Lower bounds from smaller clusters, for charges (+3, −2, −4, +3) of masses (∞, 5, 1.5, 1) in a plane

Four point charges move in a continuous plane, with H = Σ pᵢ²/2mᵢ + Σᵢ<ⱼ qᵢqⱼ/rᵢⱼ and ħ = 1. Particles 1 to 4 have charges +3, −2, −4, +3 and masses ∞, 5, 1.5, 1. E is the bottom of the spectrum. Labels such as 12 name groups of particles. Bound E by splitting H.

Bounds are rounded outwards (lower ones down, upper ones up). Gaps, and percentages of them, come from the printed numbers.

If H is split into pieces, E is at least the sum of their ground energies. An attraction −g/r with kinetic energy νk²/2, where the momentum k is conjugate to the separation, has the ground energy −2g²/ν. An isolated pair has ν = 1/mᵢ + 1/mⱼ:
attracting pairs | g | ν | energy alone
12 | 6 | 0.2 | −360
13 | 12 | 2/3 | −432
24 | 6 | 1.2 | −60
34 | 12 | 5/3 | −172.8

Drop the repulsions (14, 23) and divide each particle's kinetic energy equally among its attractions. Rounded down, the pairs get ν₁₂ = 0.1; ν₁₃ = 1/3; ν₂₄ = 0.6; ν₃₄ = 5/6, so E ≥ −2[36/0.1 + 144/(1/3) + 36/0.6 + 144/(5/6)] = −2049.6. Better, particle 2 gives all to 12; 3 gives all to 13; 4 gives 0.33 to 24 and 0.67 to 34. Then ν₁₂ = 0.2; ν₁₃ = 2/3; ν₂₄ = 0.33; ν₃₄ = 0.67, and E ≥ −2[36/0.2 + 144/(2/3) + 36/0.33 + 144/0.67] ≥ −1440.1.

Any combination Σcₙpₙ with cⱼ − cᵢ = 1 (and c₁ = 0) is conjugate to the separation of i and j. A semidefinite program picks
k₁₂ = p₂ + 0.025p₃ + 0.182p₄, ν₁₂ = 0.1917
k₁₃ = 0.011p₂ + p₃ + 0.257p₄, ν₁₃ = 0.597
k₂₄ = −0.124p₂ + 0.09p₃ + 0.876p₄, ν₂₄ = 0.493
k₃₄ = 0.022p₂ − 0.252p₃ + 0.748p₄, ν₃₄ = 1.026
To three decimals, Σνk² is 0.2p₂² + 0.666p₃² + 0.998p₄², and twice the kinetic energy is 0.2p₂² + 0.667p₃² + p₄². Unrounded, the latter minus the former is positive semidefinite. So E ≥ −2[36/0.1917 + 144/0.597 + 36/0.493 + 144/1.026] ≥ −1284.8.

A triple can also keep part of a repulsion. Each takes a positive part of the kinetic form, which fixes its three ν (rounded here, with their shares of the isolated values; the rest of each is spent in triples that lack that pair). Its energy is at least inf (hφ)/φ for its Hamiltonian h and any φ > 0 (Barta). Here log φ is a polynomial of 255 terms in compactified distances, and Bernstein expansions verify the infimum. With optimized shares:
123: potential −4.8/r₁₂ − 8.04/r₁₃ + 7.28/r₂₃, with ν₁₂ = 0.1520 (76%), ν₁₃ = 0.3946 (59%), ν₂₃ = 0.4879 (56%). Its pair 13 alone would have −327.6, and the triple is above −331.79.
124: potential −1.2/r₁₂ − 3.78/r₂₄ + 2.61/r₁₄, with ν₁₂ = 0.04633 (23%), ν₂₄ = 0.35498 (30%), ν₁₄ = 0.17376 (17%). Its pair 24 alone would have −80.50, and the triple is above −82.21.
134: potential −3.96/r₁₃ − 9.84/r₃₄ + 6.39/r₁₄, with ν₁₃ = 0.2620 (39%), ν₃₄ = 1.0552 (63%), ν₁₄ = 0.3456 (35%). Its pair 34 alone would have −183.5, and the triple is above −186.99.
234: potential −2.22/r₂₄ − 2.16/r₃₄ + 0.72/r₂₃, with ν₂₄ = 0.3904 (33%), ν₃₄ = 0.3805 (23%), ν₂₃ = 0.0077 (0.89%). Its pair 24 alone would have −25.25, and the triple is above −55.77, by a smaller φ of 107 terms.
So E ≥ −331.79 − 82.21 − 186.99 − 55.77 ≥ −656.8.

From above, 200 correlated Gaussians give E ≤ −594.2, in ball arithmetic. Relative to that energy:
pieces | E ≥ | gap | seconds
pairs, equal shares | −2049.6 | 245% | –
pairs, tuned shares | −1440.1 | 142% | –
pairs, mixed momenta | −1284.8 | 116% | 0.04
triples | −656.8 | 11% | 210
Thus −656.8 ≤ E ≤ −594.2, from the row for triples. Triples close 91% of the gap that pairs leave.

The rest is uncertified. The triples' own trial energies add up to −645.8, so up to about 18% of their gap comes from bounding them, and the rest from the splitting. With the repulsions dropped, the best triples would give about −1240. In the Gaussian state the repulsion is 176 (14) and 239 (23), or 60% of the pairs' gap of 690.6. Each triple's mean in that state exceeds its bound. The last column is the loss, relative to |E|, of the best splitting without that triple and its copies.
triple | mean | excess, over all copies | loss without it
123 | −317.68 | 14.11 | 33%
124 | −69.49 | 12.72 | 4.3%
134 | −165.64 | 21.35 | 24%
234 | −41.42 | 14.35 | 1.6%

The relaxations' optimal ⟨1/r⟩, beside the Gaussian state's:
pairs | coupling | pairs' optimum | triples' optimum | Gaussians
12 | −6 | 125 | 82 | 101
13 | −12 | 80.4 | 50 | 47.2
14 | +9 | dropped | 17 | 19.5
23 | +8 | dropped | 20 | 29.9
24 | −6 | 48.7 | 28 | 20.4
34 | −12 | 46.8 | 28 | 25.9